The curvature of the energy in N for the spin-1/2 XXZ model on a square with a triangular roof

The bonds ⟨ij⟩ are 1–2, 1–4, 1–5, 2–3, 2–5, 3–4. H = Σ J [Δ SᵢᶻSⱼᶻ − SᵢˣSⱼˣ − SᵢʸSⱼʸ], in the sector whose total Sᶻ is N below its maximum. With E(N) the lowest eigenvalue, is G = E(N + 1) + E(N − 1) − 2E(N) positive?
  (a) N = 2; J = 4 on 1–4, 2–3 and 8 elsewhere; Δ = 1/2
  (b) N = 2; J = 4; Δ = −1/2

Bounds are rounded outwards (lower ones down, upper ones up). Percentages come from the rounded numbers as printed.

(a) Take N = 1. No off-diagonal element is positive, so by Perron–Frobenius some ground state is nonnegative and has every symmetry. Up to the site permutation (1 2)(3 4), the amplitudes (with their weights) are ψ₁ on ↓↑↑↑↑ (2), ψ₂ on ↑↑↓↑↑ (2), ψ₃ on ↑↑↑↑↓ (1). The weight w counts the configurations that share an amplitude. H is symmetric for the squared norm Σ wψ², and ⟨H⟩ = Σ wψ(Hψ)/Σ wψ². On the amplitudes, H acts as
  (Hψ)₁ = −4ψ₁ − 2ψ₂ − 4ψ₃
  (Hψ)₂ = −2ψ₁ − 2ψ₂
  (Hψ)₃ = −8ψ₁ + ψ₃
For any positive ψ, the lowest level is a weighted average of the entry-by-entry ratios Hψ/ψ, as the overlap of ψ with that nonnegative ground state shows. So the least ratio is a lower bound (Barta), while ⟨H⟩ is an upper bound. ψ = (40, 13, 35) gives Hψ = (−326, −106, −285), with ratios of about −8.15, −8.15, −8.14. The least gives E(1) ≥ −106/13 ≥ −8.1539, and ⟨H⟩ = (−26080 − 2756 − 9975)/(3200 + 338 + 1225) ≤ −8.1484.

Take N = 2. The amplitudes (with their weights) are ψ₁ on ↓↓↑↑↑ (1), ψ₂ on ↓↑↓↑↑ (2), ψ₃ on ↓↑↑↓↑ (2), ψ₄ on ↓↑↑↑↓ (2), ψ₅ on ↑↑↓↓↑ (1), ψ₆ on ↑↑↓↑↓ (2). Now
  (Hψ)₁ = −ψ₁ − 4ψ₂ − 8ψ₄
  (Hψ)₂ = −2ψ₁ − 3ψ₂ − 8ψ₃ − 2ψ₅ − 4ψ₆
  (Hψ)₃ = −8ψ₂ − ψ₃ − 4ψ₆
  (Hψ)₄ = −4ψ₁ − 4ψ₄ − 2ψ₆
  (Hψ)₅ = −4ψ₂ + 3ψ₅
  (Hψ)₆ = −4ψ₂ − 4ψ₃ − 2ψ₄ − 6ψ₆
ψ = (19, 38, 32, 14, 9, 35) gives Hψ = (−283, −566, −476, −202, −125, −518), with ratios of about −14.89, −14.89, −14.875, −14.43, −13.89, −14.8. The least gives E(2) ≥ −283/19 ≥ −14.8948, and ⟨H⟩ = (−5377 − 43016 − 30464 − 5656 − 1125 − 36260)/(361 + 2888 + 2048 + 392 + 81 + 2450) ≤ −14.8294.

Take N = 3. The amplitudes (with their weights) are ψ₁ on ↓↓↓↑↑ (2), ψ₂ on ↓↓↑↑↓ (1), ψ₃ on ↓↑↓↓↑ (2), ψ₄ on ↓↑↓↑↓ (2), ψ₅ on ↓↑↑↓↓ (2), ψ₆ on ↑↑↓↓↓ (1). Now
  (Hψ)₁ = −6ψ₁ − 2ψ₃ − 4ψ₄ − 4ψ₅
  (Hψ)₂ = 3ψ₂ − 4ψ₄
  (Hψ)₃ = −2ψ₁ − 4ψ₃ − 4ψ₆
  (Hψ)₄ = −4ψ₁ − 2ψ₂ − 3ψ₄ − 8ψ₅ − 2ψ₆
  (Hψ)₅ = −4ψ₁ − 8ψ₄ − ψ₅
  (Hψ)₆ = −8ψ₃ − 4ψ₄ − ψ₆
ψ = (35, 9, 14, 38, 32, 19) gives Hψ = (−518, −125, −202, −566, −476, −283), with ratios of about −14.8, −13.89, −14.43, −14.89, −14.875, −14.89. The least gives E(3) ≥ −283/19 ≥ −14.8948, and ⟨H⟩ = (−36260 − 1125 − 5656 − 43016 − 30464 − 5377)/(2450 + 81 + 392 + 2888 + 2048 + 361) ≤ −14.8294.

Hence G ≥ −14.8948 − 8.1539 − 2·(−14.8294) = 6.6101 and G ≤ −14.8294 − 8.1484 − 2·(−14.8948) = 6.8118, a range of 3.0% of the uncertified numerical value 6.682. So G > 0, and at any chemical potential μ strictly between −6.6755 and −0.0654, E − μN is lower at N = 2 than at 1 or 3.

(b) Take N = 1. Up to the site permutation (1 2)(3 4), the amplitudes (with their weights) are ψ₁ on ↓↑↑↑↑ (2), ψ₂ on ↑↑↓↑↑ (2), ψ₃ on ↑↑↑↑↓ (1). Now
  (Hψ)₁ = −2ψ₁ − 2ψ₂ − 2ψ₃
  (Hψ)₂ = −2ψ₁ − 3ψ₂
  (Hψ)₃ = −4ψ₁ − ψ₃
ψ = (40, 33, 36) gives Hψ = (−218, −179, −196), with ratios of about −5.45, −5.42, −5.44. The least gives E(1) ≥ −5.45, and ⟨H⟩ = (−17440 − 11814 − 7056)/(3200 + 2178 + 1296) ≤ −5.4405.

Take N = 2. The amplitudes (with their weights) are ψ₁ on ↓↓↑↑↑ (1), ψ₂ on ↓↑↓↑↑ (2), ψ₃ on ↓↑↑↓↑ (2), ψ₄ on ↓↑↑↑↓ (2), ψ₅ on ↑↑↓↓↑ (1), ψ₆ on ↑↑↓↑↓ (2). Now
  (Hψ)₁ = ψ₁ − 4ψ₂ − 4ψ₄
  (Hψ)₂ = −2ψ₁ + 2ψ₂ − 4ψ₃ − 2ψ₅ − 2ψ₆
  (Hψ)₃ = −4ψ₂ − 2ψ₆
  (Hψ)₄ = −2ψ₁ − 2ψ₄ − 2ψ₆
  (Hψ)₅ = −4ψ₂ − ψ₅
  (Hψ)₆ = −2ψ₂ − 2ψ₃ − 2ψ₄ − ψ₆
ψ = (30, 32, 28, 26, 23, 30) gives Hψ = (−202, −214, −188, −172, −151, −202), with ratios of about −6.73, −6.69, −6.71, −6.62, −6.57, −6.73. The least gives E(2) ≥ −101/15 ≥ −6.7334, and ⟨H⟩ = (−6060 − 13696 − 10528 − 8944 − 3473 − 12120)/(900 + 2048 + 1568 + 1352 + 529 + 1800) ≤ −6.6879.

Take N = 3. The amplitudes (with their weights) are ψ₁ on ↓↓↓↑↑ (2), ψ₂ on ↓↓↑↑↓ (1), ψ₃ on ↓↑↓↓↑ (2), ψ₄ on ↓↑↓↑↓ (2), ψ₅ on ↓↑↑↓↓ (2), ψ₆ on ↑↑↓↓↓ (1). Now
  (Hψ)₁ = −ψ₁ − 2ψ₃ − 2ψ₄ − 2ψ₅
  (Hψ)₂ = −ψ₂ − 4ψ₄
  (Hψ)₃ = −2ψ₁ − 2ψ₃ − 2ψ₆
  (Hψ)₄ = −2ψ₁ − 2ψ₂ + 2ψ₄ − 4ψ₅ − 2ψ₆
  (Hψ)₅ = −2ψ₁ − 4ψ₄
  (Hψ)₆ = −4ψ₃ − 4ψ₄ + ψ₆
ψ = (30, 23, 26, 32, 28, 30) gives Hψ = (−202, −151, −172, −214, −188, −202), with ratios of about −6.73, −6.57, −6.62, −6.69, −6.71, −6.73. The least gives E(3) ≥ −101/15 ≥ −6.7334, and ⟨H⟩ = (−12120 − 3473 − 8944 − 13696 − 10528 − 6060)/(1800 + 529 + 1352 + 2048 + 1568 + 900) ≤ −6.6879.

Hence G ≥ −6.7334 − 5.45 − 2·(−6.6879) = 1.1924 and G ≤ −6.6879 − 5.4405 − 2·(−6.7334) = 1.3384, a range of 12% of the numerical value 1.248. So G > 0, and at any chemical potential μ strictly between −1.2379 and −0.0455, E − μN is lower at N = 2 than at 1 or 3.